Certifying the spin gap of a C₁₄H₁₄ dianion with one hexagon in the Hubbard model

The neutral parent is C₁₄H₁₄, with the SMILES [CH2]C(=C)c1cc(C=C)cc([CH2])c1C=C. Its 14 carbons, numbered in that order, have one π orbital each, and the 14 bonds are 1–2–3, 4–5–6–7–8, 9–10–11, 12–13–14, 2–4, 4–12, 6–9 and 10–12. The Hamiltonian is H = −t Σ hᵢⱼ + U Σ nᵢ↑nᵢ↓, where hᵢⱼ = Σσ (c†ᵢσ cⱼσ + h.c.) hops along a bond. Here t = 1 and U = 1.5, so energies are in units of t.

For 16 π electrons in this finite lattice model, E(M) is the lowest energy with Sᶻ = M, that is, with total spin at least M. Is the ground state a singlet, and by what margin?

Bounds are rounded outwards (lower ones down, upper ones up). Gaps and percentages come from the rounded numbers.

The Hückel levels are ±2.379, ±1.774, ±1.654, ±1.172, ±0.882, ±0.555 and 0 (twice), so 16 free electrons close a shell below a gap of 0.555.

Free electrons have −16.83 at M = 0 and −16.28 at M = 1. With the interaction, matrix-product states of bond dimension 200 give E(0) ≤ −10.376 and E(1) ≤ −10.016.

The trial states suggest Δ = E(1) − E(0) ≈ 0.360, but a positive lower bound on Δ needs a lower bound on E(1) above −10.376. We minimize ⟨H⟩ over moments for which ⟨A†B⟩ is a positive semidefinite matrix, and verify the dual solution in interval arithmetic. The sector enters as ⟨A†Z⟩ = 0 for Z = Σnᵢ − 16 and, for M = 1, the total Sᶻ − 1. Moments are averaged over the symmetry (1↔3). Rung 0 draws A and B from 1, cᵢσ, nᵢ, nᵢ↑nᵢ↓, cᵢ↑cᵢ↓ and the spins Sᵢ, and each later rung adds a family, all together with adjoints, spin-rotated images and i ↔ j.

rung | added | moments | seconds | E(0) ≥ | E(1) ≥ | Δ ≥ | Δ ≤
0 | – | 578 and 1063 | 1.4 | −13.831 | −13.276 | −2.900 | 3.815
1 | nᵢ↓cᵢ↑ on the 14 atoms | 814 and 1535 | 2.3 | −10.850 | −10.610 | −0.234 | 0.834
2 | Sᶻᵢcⱼ↑ + S⁻ᵢcⱼ↓ on the 14 bonds | 1688 and 3335 | 14 | −10.567 | −10.351 | 0.025 | 0.551

Rung 2 is the first to prove Δ > 0, and the last bracket is 146% as wide as the expected gap. So the ground state is a singlet, and these bounds put every other spin at least 0.025 higher. The differences of each rung's two lower bounds, 0.240 and 0.216 from rung 1 on, are only estimates. At rung 1, a rotation-invariant mixture with only ⟨S²⟩ ≥ 2 has 814 moments and gives E(1) ≥ −10.850, a loss of 0.240.

Some uncertified moments at rung 2, beside the symmetry-averaged trial states', are:

moment | M = 0, optimum | M = 0, trial | M = 1, optimum | M = 1, trial
⟨Sᶻ₁⟩ | 0.000 | 0.000 | 0.198 | 0.008
⟨Sᶻ₂⟩ | 0.000 | 0.000 | −0.010 | −0.001
⟨Sᶻ₄⟩ | 0.000 | 0.000 | 0.044 | 0.026
⟨Sᶻ₅⟩ | 0.000 | 0.000 | 0.031 | 0.055
⟨Sᶻ₆⟩ | 0.000 | 0.000 | 0.039 | 0.051
⟨Sᶻ₇⟩ | 0.000 | 0.000 | 0.014 | 0.005
⟨Sᶻ₈⟩ | 0.000 | 0.000 | 0.111 | 0.134
⟨Sᶻ₉⟩ | 0.000 | 0.000 | 0.105 | 0.147
⟨h₁₂⟩ | 1.251 | 1.260 | 1.197 | 1.255
⟨h₂₄⟩ | 0.747 | 0.718 | 0.823 | 0.733
⟨h₄₅⟩ | 1.229 | 1.238 | 1.187 | 1.299
⟨h₄,₁₂⟩ | 1.063 | 1.120 | 0.968 | 0.949
⟨h₅₆⟩ | 1.068 | 1.078 | 1.053 | 1.072
⟨h₆₇⟩ | 0.883 | 0.787 | 0.972 | 0.974
⟨h₆₉⟩ | 1.194 | 1.297 | 1.059 | 0.993
⟨h₇₈⟩ | 1.631 | 1.723 | 1.510 | 1.512